Three lower bounds compared for a cosh-type well on the line

(a) A particle on the line has H = −d²/dx² + V with V = cosh⁴x (ħ²/2m = 1). E₀ is its lowest energy. Bound E₀ by a solvable potential, by a factorization and by Temple's inequality.
(b) As in (a), with V = 4 cosh⁴x.

Bounds are rounded outwards (lower ones down, upper ones up), and energy variances are rounded up. Gaps, percentages and ratios of misses come from the rounded numbers as printed.

(a) The ground state has no node, so work among even states. Put y = sech²x ∈ (0, 1], so that y′ = −2y tanh x, tanh²x = 1 − y and V = 1/y².

The Pöschl–Teller potential V₀ = −6y has levels eₙ = −(2 − 2n)² for n < 1, and a continuum from 0. Since
  y²(V − V₀ − 31/5) = 1 − 31y²/5 + 6y³ = (y − 2/3)²(1 + 6y) + (4/5)(y − 5/6)² ≥ 0
min–max gives E₀ ≥ −4 + 31/5 = 11/5.

For real W(x), integrating ‖ψ′ + Wψ‖² by parts gives H = A†A + U, with A = d/dx + W and U = V + W′ − W². As A†A ≥ 0, E₀ ≥ inf U, and a number lies under U if the difference can be written with no negative term. With W = (a/y + b + ky) tanh x, U = (1 − a²)/y² + (a² − 2ab + 2a)/y + 2ab − 2ak − b² − a + (2ak + b² − 2bk + b − 2k)y + (2bk − k² + 3k)y² + k²y³, and inf U is largest near a = 1.00, b = 1.21 and k = −0.281. For W = (1/y + 6/5 − 27y/100) tanh x,
  W′ = 2/y − 1 + 87y/50 − 81y²/100 and W² = 1/y² + 7/(5y) − 3/2 − 387y/250 + 7209y²/10000 − 729y³/10000
  U = 3/(5y) + 1/2 + 411y/125 − 15309y²/10000 + 729y³/10000
  y(U − 293/100) = 3/5 − 243y/100 + 411y²/125 − 15309y³/10000 + 729y⁴/10000 = (1 − y)[(y − 2/3)²(53991/40000 − 729y/10000) + 1/10000 + 21y/10000 + 441y²/40000] ≥ 0
so E₀ ≥ 293/100 = 2.93.

Let E₁ be the next level in this sector. The Pöschl–Teller potential V₀ = −20y has levels eₙ = −(4 − 2n)² for n < 2, and a continuum from 0. Since
  y²(V − V₀ − 55/4) = 1 − 55y²/4 + 20y³ = 20y(y − 1/2)² + (25/4)(y − 2/5)² ≥ 0
min–max gives E₁ ≥ −4 + 55/4 = 39/4. If E₁ ≥ ρ, then (H − E₀)(H − ρ) ≥ 0, so a state of mean energy η < ρ and variance σ² gives Temple's bounds η − σ²/(ρ − η) ≤ E₀ ≤ η.

For ψ = φ = (sech x)^(9/2), (H + 81/4)ψ = (1/y² + 99y/4)φ. Averaging over the normalized φ², ⟨yⁿ⁺¹⟩/⟨yⁿ⟩ = (2n + 9)/(2(n + 5)), so ⟨1/y⁴⟩ = 128/35, ⟨1/y²⟩ = 48/35, ⟨1/y⟩ = 8/7, ⟨y⟩ = 9/10 and ⟨y²⟩ = 33/40. Then
  (ψ, (H + 81/4)ψ) = ⟨1/y² + 99y/4⟩ = 48/35 + 891/40 = 6621/280
  ‖(H + 81/4)ψ‖² = ⟨1/y⁴ + 99/(2y) + 9801y²/16⟩ = 128/35 + 396/7 + 323433/640 = 506771/896
so η = −81/4 + 6621/280 = 951/280 and σ² = 506771/896 − (6621/280)² < 6.44. Thus E₀ ≥ 951/280 − 6.44/(39/4 − 951/280) > 2.38.

So 2.93 ≤ E₀ ≤ 3.40, a gap of 24% of the zero-point energy (1.95). Numerically (uncertified) E₀ ≈ 2.945. On the same scale the lower bounds 2.20, 2.93 and 2.38 miss it by 38%, 0.77% and 29%, and the upper by 23%. Here the factorization comes 0.565/0.015 ≈ 38 times closer than Temple's inequality.

(b) Put y = sech²x ∈ (0, 1], so that y′ = −2y tanh x, tanh²x = 1 − y and V = 4/y².

The Pöschl–Teller potential V₀ = −12y has levels eₙ = −(3 − 2n)² for n < 3/2, and a continuum from 0. Since
  y²(V − V₀ − 47/3) = 4 − 47y²/3 + 12y³ = (y − 7/8)²(709/136 + 12y) + (49/408)(y − 15/56)² ≥ 0
min–max gives E₀ ≥ −9 + 47/3 = 20/3.

With W = (a/y + b) tanh x, U = (4 − a²)/y² + (a² − 2ab + 2a)/y + 2ab − b² − a + (b² + b)y, and inf U is largest near a = 2.00 and b = 1.37. For W = (2/y + 4/3) tanh x,
  W′ = 4/y − 2 + 4y/3 and W² = 4/y² + 4/(3y) − 32/9 − 16y/9
  U = 8/(3y) + 14/9 + 28y/9
  y(U − 2369/324) = 8/3 − 1865y/324 + 28y²/9 = (28/9)(y − 11/12)² + (17/324)(1 − y) ≥ 0
so E₀ ≥ 2369/324 > 7.31.

The Pöschl–Teller potential V₀ = −42y has levels eₙ = −(6 − 2n)² for n < 3, and a continuum from 0. Since
  y²(V − V₀ − 217/6) = 4 − 217y²/6 + 42y³ = 42y(y − 7/12)² + (77/6)(y − 49/88)² + 89/4224 ≥ 0
min–max gives E₁ ≥ −16 + 217/6 = 121/6.

For ψ = φ = sech⁶x, (H + 36)ψ = (4/y² + 42y)φ. Averaging over the normalized φ², ⟨yⁿ⁺¹⟩/⟨yⁿ⟩ = 2(n + 6)/(2n + 13), so ⟨1/y⁴⟩ = 231/128, ⟨1/y²⟩ = 99/80, ⟨1/y⟩ = 11/10, ⟨y⟩ = 12/13 and ⟨y²⟩ = 56/65. Then
  (ψ, (H + 36)ψ) = ⟨4/y² + 42y⟩ = 99/20 + 504/13 = 11367/260
  ‖(H + 36)ψ‖² = ⟨16/y⁴ + 336/y + 1764y²⟩ = 231/8 + 1848/5 + 98784/65 = 997479/520
so η = −36 + 11367/260 = 2007/260 and σ² = 997479/520 − (11367/260)² < 6.86. Thus E₀ ≥ 2007/260 − 6.86/(121/6 − 2007/260) > 7.16.

So 7.31 ≤ E₀ ≤ 7.72, a gap of 12% of the zero-point energy (3.40). Numerically (uncertified) E₀ ≈ 7.397. On the same scale the lower bounds 6.66, 7.31 and 7.16 miss it by 22%, 2.6% and 7.0%, and the upper by 9.5%. Here the factorization comes 0.237/0.087 ≈ 2.7 times closer than Temple's inequality.